Euler–Rayleigh sums for a confined well in three dimensions

(a) A particle in three dimensions is kept in r < 1, with ∂ψ/∂n = −4ψ at r = 1. It has H = p² − λv, with ħ = 1 and v = 1. Enclose the coupling λ₁ above which it has a negative level. Also bound the next such coupling λ₂ with the same symmetry.
(b) Enclose the coupling λ₁ above which it has a negative level with angular momentum ℓ = 1. The rest is as in (a).

Bounds are rounded outwards (lower ones down, upper ones up). Gaps and percentages come from the rounded numbers as printed.

(a) The lowest state f is radial. Here ∇²f = f″ + 2f′/r, with weight r². The wall sets f′(1) = −4f(1). The regular solution of −∇²f = λvf is Σ(−λ)ᵏfₖ, with f₀ = 1, and each rⁿ in vfₖ puts rⁿ⁺²/((n + 2)(n + 3)) into fₖ₊₁. With cₖ = fₖ(1) + fₖ′(1)/4, Σ(−λ)ᵏcₖ is entire of order ½ and equals Π(1 − λ/λⱼ). Newton's identities give sₖ = Σλⱼ⁻ᵏ, and sₖ^(−1/k) < λ₁ < sₖ₋₁/sₖ.

Order 1:
  f₁ = r²/6
  c₁ = 1/4
  s₁ = c₁ = 1/4
so λ₁ ≥ 4.

Order 2:
  f₂ = r⁴/120
  c₂ = 1/60
  s₂ = c₁s₁ − 2c₂ = 1/16 − 1/30 = 7/240
so λ₁ ≥ 5.85 and λ₁ ≤ 8.58.

Order 3:
  f₃ = r⁶/5040
  c₃ = 1/2016
  s₃ = c₁s₂ − c₂s₁ + 3c₃ = 7/960 − 1/240 + 1/672 = 31/6720
so λ₁ ≥ 6.007 and λ₁ ≤ 6.323.

Order 4:
  f₄ = r⁸/362880
  c₄ = 1/120960
  s₄ = c₁s₃ − c₂s₂ + c₃s₁ − 4c₄ = 31/26880 − 7/14400 + 1/8064 − 1/30240 = 131/172800
so λ₁ ≥ 6.0265 and λ₁ ≤ 6.0851.

Order 5:
  f₅ = r¹⁰/39916800
  c₅ = 1/11404800
  s₅ = c₁s₄ − c₂s₃ + c₃s₂ − c₄s₁ + 5c₅ = 131/691200 − 31/403200 + 1/69120 − 1/483840 + 1/2280960 = 4007/31933440
so λ₁ ≥ 6.02955 and λ₁ ≤ 6.04163.

So 6.02955 ≤ λ₁ ≤ 6.04163, a gap of 0.20% of λ₁ itself. Numerically (uncertified) λ₁ ≈ 6.030187. On the same scale the lower bounds 4.00000, 5.85000, 6.00700, 6.02650 and 6.02955 miss it by 34%, 3.0%, 0.38%, 0.061% and 0.011%, and the upper bounds 8.58000, 6.32300, 6.08510 and 6.04163 by 42%, 4.9%, 0.91% and 0.19%.

Removing the first term from s₂, which works best, gives λ₂ ≥ (7/240 − 1/6.04163²)^(−1/2) ≥ 23.7, against about 27.4 (uncertified).

(b) Writing ψ = rYf(r), with Y a spherical harmonic, makes f a radial function in 5 dimensions, with ∇²f = f″ + 4f′/r and weight r⁴. The wall sets f′(1) = −5f(1). The regular solution of −∇²f = λvf is Σ(−λ)ᵏfₖ, with f₀ = 1, and each rⁿ in vfₖ puts rⁿ⁺²/((n + 2)(n + 5)) into fₖ₊₁. With cₖ = fₖ(1) + fₖ′(1)/5, Σ(−λ)ᵏcₖ is entire of order ½ and equals Π(1 − λ/λⱼ).

Order 1:
  f₁ = r²/10
  c₁ = 7/50
  s₁ = c₁ = 7/50
so λ₁ ≥ 7.14.

Order 2:
  f₂ = r⁴/280
  c₂ = 9/1400
  s₂ = c₁s₁ − 2c₂ = 49/2500 − 9/700 = 59/8750
so λ₁ ≥ 12.17 and λ₁ ≤ 20.77.

Order 3:
  f₃ = r⁶/15120
  c₃ = 11/75600
  s₃ = c₁s₂ − c₂s₁ + 3c₃ = 59/62500 − 9/10000 + 11/25200 = 473/984375
so λ₁ ≥ 12.76 and λ₁ ≤ 14.04.

Order 4:
  f₄ = r⁸/1330560
  c₄ = 13/6652800
  s₄ = c₁s₃ − c₂s₂ + c₃s₁ − 4c₄ = 473/7031250 − 531/12250000 + 11/540000 − 13/1663200 = 138247/3789843750
so λ₁ ≥ 12.867 and λ₁ ≤ 13.173.

So 12.867 ≤ λ₁ ≤ 13.173, a gap of 2.4% of λ₁ itself. Numerically (uncertified) λ₁ ≈ 12.8944. On the same scale the lower bounds 7.140, 12.170, 12.760 and 12.867 miss it by 45%, 5.6%, 1.0% and 0.21%, and the upper bounds 20.770, 14.040 and 13.173 by 61%, 8.9% and 2.2%.

Removing the first term from s₂, which works best, gives λ₂ ≥ (59/8750 − 1/13.173²)^(−1/2) ≥ 31.9, against about 43.1 (uncertified).